Bounds on ground-state correlations in the depleted Kondo model on the two-leg ladder at n = 1

Spin-½ electrons move on an infinite one-dimensional lattice with sites A, B, C and D in each cell. Each site i of kind B or C also has a localized spin ½, labelled i′. Each cell's bonds, with the far end's cell offset in brackets, are of two types:
  α (legs): A–C, B–D, C–A(1), D–B(1), with t = 1
  β (rungs): A–B, C–D, with t = 1.5
Each site has three bonds.

  H = −Σ_bonds t T_ij + Σ_sites J_K S_i·S_i′,

with T_ij = Σ_σ (c†_iσ c_jσ + h.c.), q_i = n_i − 1 and S_i the spin at i. Here J_K = 0 on A and D; J_K = 1 on B and C. There is n = 1 electron per site, and e is the ground-state energy per site. What can be proved about ⟨S(B0)·S(B0′)⟩ and ⟨q(A0)²⟩ and about other local means, in any ground state averaged over the translations and point symmetries of H? Sites are named by position, so B1 is site B of cell 1.

Bounds and proved ranges are rounded outwards (lower ends down, upper ends up). Percentages and ratios come from the printed numbers.

Averaging also over spin rotations and the particle–hole symmetry changes none of the means bounded here. The state's expectation values (moments) have the given density, and obey four more kinds of constraint. Minimizing and maximizing a mean over all symmetric moments that do so is a semidefinite program, whose dual certifies the range.

Positivity: ⟨O†O⟩ ≥ 0 for every O on one bond, and for all linear combinations of the following. Operators are taken from windows: those of radius 0 to 3, counted in bonds, around the sites A0 C0 hold 2, 6, 10 and 14 sites. The largest supplies c_i; {b_i, S_i′ c_i}. That of radius 1 supplies S_i; {n_i, n_i², S_i S_i′}; c_i c_i; c†_i c_j; c_i c_j; q_i c_j; S_i c_j; c†_i c_j c_j; S_i S_j. Here a pair i, j is a bond; b_iσ = (2n_i,−σ − 1)c_iσ. Adjoints and all spin components are included, and an index may be primed. These involve 724 moments and give e ≥ −1.7137.

Energy: a ground state lies below every trial state. Uncorrelated sites, filled at random so as to minimize just the on-site terms, have energy −0.375. A Fermi sea among frozen local spins (a net spin of 0.25 per site) gives e ≤ −1.6663. Matrix-product states of bond dimension 16, 40 and 100 give e ≤ −1.6299, −1.6827 and −1.6922, the last with Sᶻ = 1 per cell. So the moments' energy is held below −1.6922.

Stationarity: ⟨[H, O]⟩ = 0 for every number-conserving O. A search among O of low degree gave 19 independent equations with no new moments.

Stability: the state is a ground state of H − μN for some chemical potential μ, so ⟨O†[H − μN, O]⟩ ≥ 0. This is imposed for linear combinations of one-site operators from the window of radius 1. Particle–hole symmetry allows μ = 0, so they may add or remove particles. For Hermitian O it is the sum rule ⟨[O, [H, O]]⟩ ≥ 0:
  O = q(B0) gives 1.5⟨T(A0,B0)⟩ + 2⟨T(B0,D0)⟩ ≥ 0;
  O = Sᶻ(B0) gives 0.375⟨T(A0,B0)⟩ − (2/3)⟨S(B0)·S(B0′)⟩ + 0.5⟨T(B0,D0)⟩ ≥ 0.

The table has the proved ranges as constraints are added, and then as some are weakened again.
constraints | ⟨S(B0)·S(B0′)⟩ | ⟨q(A0)²⟩ | seconds
single bonds and energy | −0.648 to 0.226 | 0.057 to 0.938 | 0.1
positivity and energy | −0.290 to −0.042 | 0.330 to 0.663 | 2
+ stationarity | −0.270 to −0.049 | 0.373 to 0.622 | 3
+ stability | −0.270 to −0.059 | 0.373 to 0.622 | 3
all four, with the mean-field ceiling −1.6663 | −0.304 to −0.046 | 0.354 to 0.641 | 3
no energy ceiling | −0.317 to −0.038 | 0.345 to 0.650 | 3
no energy ceiling and no stability | −0.586 to 0.250 | 0.000 to 1.000 | 2
For ⟨S(B0)·S(B0′)⟩, stationarity narrows the range by 11%, and stability then narrows it by 4.5%. With no ceiling it is 1.3 times as wide, and there stability cuts 67% of the range. For ⟨q(A0)²⟩, stationarity narrows the range by 25%. With no ceiling it is 1.2 times as wide, and there stability cuts 70% of the range.

With all constraints, and P_ij = c†_i↑ c†_i↓ c_j↓ c_j↑ + h.c., the proved ranges are these, beside uncertified values.
mean | bonds apart | proved range | best trial state | mean field
⟨q(A0)²⟩ | 0 | 0.373 to 0.622 | 0.458 | 0.482
⟨q(B0)²⟩ | 0 | 0.365 to 0.544 | 0.449 | 0.480
⟨T(A0,C0)⟩ | 1 | 0.574 to 1.037 | 0.772 | 0.823
⟨T(A0,B0)⟩ | 1 | 0.795 to 1.365 | 1.110 | 1.091
⟨S(B0)·S(B0′)⟩ | 0 | −0.270 to −0.059 | −0.174 | −0.050
⟨S(A0)·S(B0)⟩ | 1 | −0.215 to −0.018 | −0.131 | −0.121
⟨S(A0)·S(C0)⟩ | 1 | −0.156 to 0.022 | −0.071 | −0.073
⟨S(C0)·S(C1)⟩ | 2 | −0.241 to 0.244 | 0.010 | 0.010
⟨S(C0′)·S(C1′)⟩ | 2 | −0.741 to 0.250 | 0.208 | 0.250
⟨S(B0′)·S(C0′)⟩ | 2 | −0.736 to 0.250 | 0.224 | 0.250
⟨S(B0)·S(C0)⟩ | 2 | −0.175 to 0.187 | 0.018 | 0.012
⟨q(A0) q(C0)⟩ | 1 | −0.238 to 0.070 | −0.076 | −0.085
⟨q(A0) q(B0)⟩ | 1 | −0.306 to 0.022 | −0.155 | −0.149
⟨q(A0) q(D0)⟩ | 2 | −0.311 to 0.323 | −0.016 | −0.006
⟨q(B0) q(C0)⟩ | 2 | −0.223 to 0.218 | −0.014 | −0.007
⟨P(A0,B0)⟩ | 1 | 0.009 to 0.275 | 0.155 | 0.149

The sign of the spin correlation is antiferromagnetic for ⟨S(B0)·S(B0′)⟩ and ⟨S(A0)·S(B0)⟩, and left open for ⟨S(A0)·S(C0)⟩, ⟨S(C0)·S(C1)⟩, ⟨S(C0′)·S(C1′)⟩, ⟨S(B0′)·S(C0′)⟩ and ⟨S(B0)·S(C0)⟩. The ranges exclude the mean-field value of ⟨S(B0)·S(B0′)⟩. The energy itself is known to 1.6% of the 1.3172 gained over the uncorrelated sites: −1.7137 ≤ e ≤ −1.6922.